Moment hierarchy for a compass-type model on the J₁–J₂ diamond lattice, K = (1, 0.5, 0.5)

Spins 1/2 with Pauli matrices σ = (X, Y, Z) sit on the infinite J₁–J₂ diamond lattice. Its 3D cell has two sites (A1, A2), and A2(1,0,0) is A2 shifted by (1,0,0) cells. Each cell's 16 bonds form three symmetry classes:
class 1, K₁ = 1: x-bonds A1–A2, A1–A2(1,0,0), A1–A2(0,1,0), A1–A2(0,0,−1) (first neighbours, making a connected net)
class 2, K₂ = 0.5: x-bonds A1–A1(1,0,0), A1–A1(0,1,0), A1–A1(1,0,1), A1–A1(0,1,1), A2–A2(1,0,0), A2–A2(0,1,0), A2–A2(1,0,1), A2–A2(0,1,1) (second neighbours, making separate nets)
class 3, K₃ = 0.5: y-bonds A1–A1(0,0,1), A1–A1(1,−1,0), A2–A2(0,0,1), A2–A2(1,−1,0) (second neighbours, making sheets)
H = Σ K σᵞᵢσᵞⱼ counts each bond once. Here γ is the bond's own axis. Bound the ground-state energy per site, e.

Bounds and proved ranges are rounded outwards (lower ends down, upper ends up). Gaps and percentages come from the printed numbers.

Let k₁, k₂, k₃ be the means of ⟨σᵞσᵞ⟩ over each class. Then e = 2k₁ + 2k₂ + k₃. A site's half of its bonds splits by axis into anticommuting sums, with norms (4, 1) at A1. Their squares add, so e ≥ −√(4² + 1²) ≥ −4.1232.

Any state bounds e from above. These repeat a unit along the given cell vectors, perhaps with commuting or disjoint gates on top, so that interval arithmetic can evaluate them on the infinite lattice.
optimized unit | repeated by | e ≤
four unentangled spins | (1,1,1) (1,−1,0) (0,0,1) | −2 + 10⁻⁶
four spins with 32 commuting gates exp(−iθSᶻSᶻ), one a bond, in local axes | (1,1,1) (1,−1,0) (0,0,1) | −2.0310
one 8-site cluster | (1,1,2) (1,1,0) (1,−1,0) | −2.0058
one 8-site cluster joined by two 4-site gates | (1,1,2) (1,1,0) (1,−1,0) | −2.0120

The matrix ⟨P†Q⟩ over any list of operators is positive semidefinite in every state. A ground state averaged over symmetries keeps its energy, so entries can be equated under translations and 16 point operations, and many vanish or coincide by spin symmetries and time reversal. Optimizing over the remaining entries, or moments, is a semidefinite program, whose dual certificate is verified in interval arithmetic. The list is centred on A1, with 1 included, and reach is the sum of an operator's sites' distances from the centre, in bonds. For example, with A1, A2, A1(1,0,0), A1(0,0,1) as sites 0 to 3, the matrix's real part includes
P \ Q | X₀ | X₁ | X₂ | iZ₀Y₃
X₀ | 1 | k₁ | k₂ | k₃
X₁ | k₁ | 1 | ⟨X₁X₂⟩ | 0
X₂ | k₂ | ⟨X₁X₂⟩ | 1 | 0
iZ₀Y₃ | k₃ | 0 | 0 | 1

rung | operators added (how many) | moments | e ≥ | relative gap to −2.0310 | uncertified k₁, k₂, k₃ | seconds
1 | X, Y, Z to reach 1 (51); H's own bond strings to reach 1 (16) | 19 | −2.4853 | 22% | −0.25, −0.77, −0.44 | <0.1
2 | X, Y, Z to reach 2 (249); H's own bond strings to reach 3 (214) | 753 | −2.3743 | 17% | −0.12, −0.77, −0.61 | 1
3 | other Pauli strings on bonds to reach 2 (464) | 1346 | −2.0912 | 3.0% | −0.07, −0.87, −0.22 | 3
4 | X, Y, Z to reach 3 (717); other Pauli strings on bonds to reach 4 (3392) | 4030 | −2.0783 | 2.3% | −0.05, −0.89, −0.19 | 44

Starting from rung 3's −2.0912, each group of operators is either dropped or extended by one shell, and the extensions' gains were used to choose rung 4:
operators | e ≥ if dropped | next reach (how many) | moments | e ≥ if extended
X, Y, Z | −2.1247 | 3 (717) | 1483 | −2.0816
H's own bond strings | −2.2857 | 4 (424) | 2383 | −2.0912
other Pauli strings on bonds | −2.3743 | 3 (1712) | 2555 | −2.0823
Dropping other Pauli strings on bonds costs most, 0.2831 or 470% of that rung's gap. Of the extensions that were run, that of X, Y, Z gains most, 0.0096 or 16% of that rung's gap.

Rung 4 raises the −4.1232 found by hand to −2.0783, with a separate certificate that isn't printed. So −2.0783 ≤ e ≤ −2.0310, which is 0.0310 to 0.0783 below the unentangled state's −2. Minimizing and maximizing a mean under rung 3 and e ≤ −2.0310 bounds it too.
symmetry-averaged mean | rung 4, uncertified | best trial state | proved range
k₁ | −0.054 | 0.000 | −0.186 to 0.004
k₂ | −0.893 | −0.985 | −0.996 to −0.629
k₃ | −0.185 | −0.062 | −0.402 to −0.035

At other values of K₂, rung 3 and a state with commuting gates, its repeating unit and angles chosen afresh for each row, give these bounds, beside the rung's uncertified means:
K₂ | e ≥ | e ≤ | relative gap | k₁ | k₂ | k₃
−0.1 | −2.4308 | −2.4259 | 0.20% | −0.99 | 0.98 | −0.07
0.1 | −1.6547 | −1.6387 | 0.98% | −0.95 | 0.94 | −0.13
0.3 | −1.5608 | −1.2512 | 25% | −0.29 | −0.43 | −0.48
0.7 | −2.8422 | −2.8222 | 0.71% | −0.01 | −0.97 | −0.09
0.9 | −3.6280 | −3.6173 | 0.30% | −0.01 | −0.99 | −0.06
1.3 | −5.2169 | −5.2120 | 0.094% | −0.002 | −1.00 | −0.03